An exciton in a square quantum well

An electron and a hole with m_h/m_e = 4 lie between hard walls at z = 0 and 0.25. With p their relative momentum in the plane and r their distance, H = ½p² − 0.4∂²/∂z_e² − 0.1∂²/∂z_h² − 1/r, in effective atomic units. In the continuum, enclose E, the second level with L_z = 0 that is even about the midplane, measured from 8π².

Bounds are rounded outwards (lower ones down, upper ones up), with the costs Δ rounded down, and θ and the lowest K up. Percentages come from the printed bounds, and the one after “at most” is rounded up.

With ρ the distance in the plane, 1/r ≤ 1/ρ gives the two-dimensional level n = 3/2, E ≥ −2/9.

Subband n is sin(nπz/0.25). The next six pairs of electron and hole subbands of even parity, (1, 3), (2, 2), (1, 5), (2, 4), (3, 1) and (3, 3), cost 8/5, 3, 24/5, 27/5, 32/5 and 8 times 8π² more than the lowest, or at least Δ = 126, 236, 378, 426, 505 and 631. Hydrogen's ground state gives ⟨1/r⟩ ≤ √(2⟨K⟩) for the whole kinetic energy K. The ratio of that bound to K's excess over the threshold falls as K grows. So in the higher subbands it is greatest at their lowest K, about 206, where it's √412/126 ≤ θ = 0.17. So 0.83Δ is left after the attraction. Let V(ρ) be the elements of 1/r from the lowest subband, with V₁ the diagonal one. Keeping that subband alone, the planar well of depth V₁ bounds E from above. Completing a square with each higher subband's remaining cost gives the deeper well W = V₁ + ΣV²/(0.83Δ), which bounds it from below. The table shows three of the V. Its W sums five, unrounded, and charges the rest of the variance to the sixth Δ.
ρ | 1/ρ | V₁ | V to (1, 3) | V to (2, 2) | V to (1, 5) | variance of 1/r | W | 1/ρ + 0.001
0.01 | 100 | 32.1 | −6.7 | 13 | −0.14 | 650 | 34.2 | 100
0.02 | 50.0 | 24.1 | −4.2 | 7.9 | −0.13 | 180 | 24.8 | 50.0
0.05 | 20.0 | 14.5 | −1.6 | 2.9 | −0.099 | 17 | 14.6 | 20.0
0.1 | 10.0 | 8.75 | −0.52 | 0.92 | −0.053 | 1.5 | 8.76 | 10.0
0.2 | 5.00 | 4.78 | −0.11 | 0.19 | −0.016 | 0.062 | 4.79 | 5.00
0.5 | 2.00 | 1.98 | −0.0090 | 0.015 | −0.0016 | 4.1e-4 | 1.98 | 2.00
1 | 1.00 | 0.998 | −0.0012 | 0.0020 | −2.1e-4 | 6.9e-6 | 0.998 | 1.00
2 | 0.500 | 0.500 | −1.5e-4 | 2.5e-4 | −2.7e-5 | 1.1e-7 | 0.500 | 0.501
4 | 0.250 | 0.250 | −1.9e-5 | 3.2e-5 | −3.4e-6 | 1.7e-9 | 0.250 | 0.251
10 | 0.100 | 0.100 | −1.2e-6 | 2.0e-6 | −2.2e-7 | 7.1e-12 | 0.100 | 0.101
The last column is proved to exceed W, so E ≥ −0.001 − 1²/(2·1.5²) ≥ −0.224, which gains nothing. The mean squared separation along z is 0.0625·(1/6 − 1/π²) ≈ 0.00408, so far out V₁ ≈ 1/ρ − 0.00204/ρ³.

Fine staircases put V₁'s level between −0.203460 and −0.203277, so E ≤ −0.203277. All the V² add up to the variance of 1/r in the lowest subband, so W's sum can stop after a few terms, with the remainder charged to the next Δ:
terms | next Δ | lower | gap/binding | seconds
0 | 126 | −0.204344 | 0.52% | 0.8
1 | 236 | −0.203962 | 0.34% | 0.7
2 | 378 | −0.203849 | 0.28% | 0.7
3 | 426 | −0.203827 | 0.27% | 0.7
5 | 631 | −0.203779 | 0.25% | 0.7
So one subband misses at most 0.25% of the binding energy, which is taken at the upper bound. The staircases' own error is 36% of the last gap.

The one-subband state has ⟨ρ⟩ ≈ 3.81 and ⟨V₁⟩ ≈ 0.393, and ⟨V²⟩/Δ is 0.0072/126 ≈ 5.7e-5 for (1, 3), 0.025/236 ≈ 1.1e-4 for (2, 2), 1.9e-5/378 ≈ 5.0e-8 for (1, 5), 0.0025/426 ≈ 5.9e-6 for (2, 4) and 0.0072/505 ≈ 1.4e-5 for (3, 1) (uncertified).

Scaling the width, with each E measured from its own subband:
width | θ | lower | upper | gap/binding
0.075 | 0.049 | −0.214991 | −0.214852 | 0.065%
0.15 | 0.097 | −0.209546 | −0.209286 | 0.12%
0.2 | 0.13 | −0.206493 | −0.206125 | 0.18%
0.25 | 0.17 | −0.203779 | −0.203277 | 0.25%
0.3 | 0.2 | −0.201335 | −0.200677 | 0.33%